Free energy of the hard-core lattice gas on the Union Jack lattice with two types of bond

The infinite Union Jack lattice has sites A and B in each cell (x,y). With a bare letter meaning cell 0, the bonds of type 1 are the translates of A–A(1,0), A–A(0,1), A–B(−1,0) and A–B(0,−1); those of type 2 are the translates of A–B and A–B(−1,−1). Each site holds n = 0 or 1 particles. The Boltzmann weight has a factor (1 − nᵢnⱼ) for each bond of type 1, (1/10)^(nᵢnⱼ) for each bond of type 2 and (1/2)^nᵢ for each site. Z sums these weights on a box of N sites with free boundaries. Bound p = lim (ln Z)/N, which is −βf per site.

Bounds are rounded outwards (lower ones down, upper ones up). Gaps and percentages come from the printed numbers, unless stated otherwise.

Give the states 0, 1 independent probabilities (1, 0) on A; (2/3, 1/3) on B, which breaks no exclusion. By Gibbs–Bogoliubov, p is at least any state's entropy plus its mean log weight, here 0.3183 + (1/6) ln(1/2), so p ≥ 0.2027.

Order the sites by y, then x, then letter, and write the weight as a product of one factor W per site, which depends on that site and on a few earlier ones, its shield. Summing over the last site turns its W into a number R(shield), and so on backwards, so each site multiplies Z by between min R and max R. Moving a positive factor from some sites in one W to their translates in another leaves p unchanged, and can make R more even. Each site is numbered 0, and its shield 1, 2, … is the first k of its list, but always includes those before the semicolon, with which it interacts.
A: B(−1,0), A(−1,0), B(0,−1), A(0,−1), B(−1,−1); B(1,−1), A(1,−1), B(2,−1), B(−2,0), A(2,−1), B(3,−1), B(−3,0), A(3,−1), A(−2,0)
B: A; B(−1,0), B(1,−1), A(1,−1), B(0,−1), B(2,−1), A(2,−1), B(−2,0), A(−1,0), B(3,−1), A(3,−1), B(−3,0), A(−2,0), B(4,−1)
States that break an exclusion within the shield cannot occur, and are left out.

With nothing moved, only the sites that interact with site 0 matter.
A: With the exclusion already obeyed on 2–5 and 4–5, W = (1 − n₀n₁)(1 − n₀n₂)(1 − n₀n₃)(1 − n₀n₄) · (1/10)^(n₀n₅) · (1/2)^n₀, so R(00000) = 1 + 1/2 = 3/2, R(00001) = 1 + 1/20 = 21/20, and otherwise R = 1.
B: W = (1/10)^(n₀n₁) · (1/2)^n₀, so R(0) = 1 + 1/2 = 3/2, R(1) = 1 + 1/20 = 21/20.
Hence 1 × 21/20 ≤ e^(2p) ≤ 3/2 × 3/2, and 0.024 ≤ p ≤ 0.406.

At k = 1, move factors from 2 of A to 0 of A; 4 of A to 0 of A; 1 of A to 0 of B; 3 of A to 0 of B; 5 of A to 0 of B and 1 of B to 0 of A.
A: With the exclusion already obeyed on 2–5 and 4–5, W = (1 − n₀n₁)(1 − n₀n₂)(1 − n₀n₃)(1 − n₀n₄) · (1/10)^(n₀n₅) · (1/2)^n₀ · (14/15)^(2n₀ − n₁ − n₂ − n₃ − n₄) · (25/24)^n₅ · (11/15)^n₀, so R(00000) = 1 + 0.319 = 1.319, R(00001) = 1.075, R(00010) = R(00100) = R(01000) = R(10000) = 1.071, R(00101) = R(10001) = 1.116, R(01110) = R(10110) = R(11010) = R(11100) = 1.230, R(10101) = 1.196, R(11110) = 1.318, and otherwise R = 1.148.
B: W = (1/10)^(n₀n₁) · (1/2)^n₀ · (14/15)^(2n₀) · (24/25)^n₀ · (15/11)^n₁, so R(0) = 1 + 0.418 = 1.418, R(1) = 1.364 + 0.057 = 1.421.
Hence, rounding outwards, 1.071 × 1.418 ≤ e^(2p) ≤ 1.320 × 1.421, and 0.208 ≤ p ≤ 0.315.

Next, arbitrary moved factors are optimized for each side separately, the lower one by a local search. The upper bound is then the Markov entropy decomposition, which replaces the entropy per site by that of a site given its shield. Gaps are relative to Δ ≈ 0.250, the midpoint of the best bounds.
k | shield states | p ≥ | p ≤ | gap/Δ | time
1 | 22 | 0.229 | 0.292 | 25% | 0.1 s
2 | 23 | 0.234 | 0.273 | 16% | 0.1 s
3 | 26 | 0.240 | 0.271 | 12% | 0.2 s
4 | 32 | 0.241 | 0.270 | 12% | 0.2 s
6 | 72 | 0.2471 | 0.2555 | 3.4% | 0.2 s
8 | 188 | 0.2475 | 0.2506 | 1.2% | 0.3 s
10 | 464 | 0.24941 | 0.24996 | 0.22% | 0.5 s
12 | 1,568 | 0.24954 | 0.24987 | 0.13% | 6 s
14 | 3,488 | 0.249606 | 0.249680 | 0.030% | 37 s

Adding B(−1,0) for B at k = 2 divides the gap by 1.6, while adding A(1,−1) for B at k = 4 removes 6.5% of it. The Bethe approximation, 0.2546, lies 2.0% of Δ above the best upper bound. At k = 10, the upper bound is 0.406 with nothing moved, 0.2932 with one-site factors, 0.25404 with pairs, 0.25017 with triples and 0.24996 with four-site factors, as with all factors. Leaving one site that doesn't interact with site 0 out of a k = 10 shield raises the unrounded upper bound by these shares of Δ: for A, B(1,−1) 2.2%, A(1,−1) 2.1%, B(2,−1) 0.012%, B(−2,0) 0.081%, A(2,−1) 0.012%; for B, B(−1,0) 2.5%, B(1,−1) 4.8%, A(1,−1) 3.1%, B(0,−1) 4.9%, B(2,−1) 0.21%, A(2,−1) 0.10%, B(−2,0) 0.19%, A(−1,0) 0.12%, B(3,−1) 0.0046%.

The local distribution that attains the k = 14 upper bound has, uncertified, ⟨nᵢnⱼ⟩ = 0.003 on type 2 and ⟨nᵢ⟩ = 0.160, against 0 and 0.167 in the product state. With the weight (1/2)^(nᵢ) changed to w^(nᵢ), w = 25/51 gives p ≤ 0.246527 and w = 51/100 gives p ≤ 0.252865. As p is convex in ln w, with slope ⟨nᵢ⟩, chords to p ≥ 0.249606 prove 0.1554 ≤ ⟨nᵢ⟩ ≤ 0.1646, averaged over sites.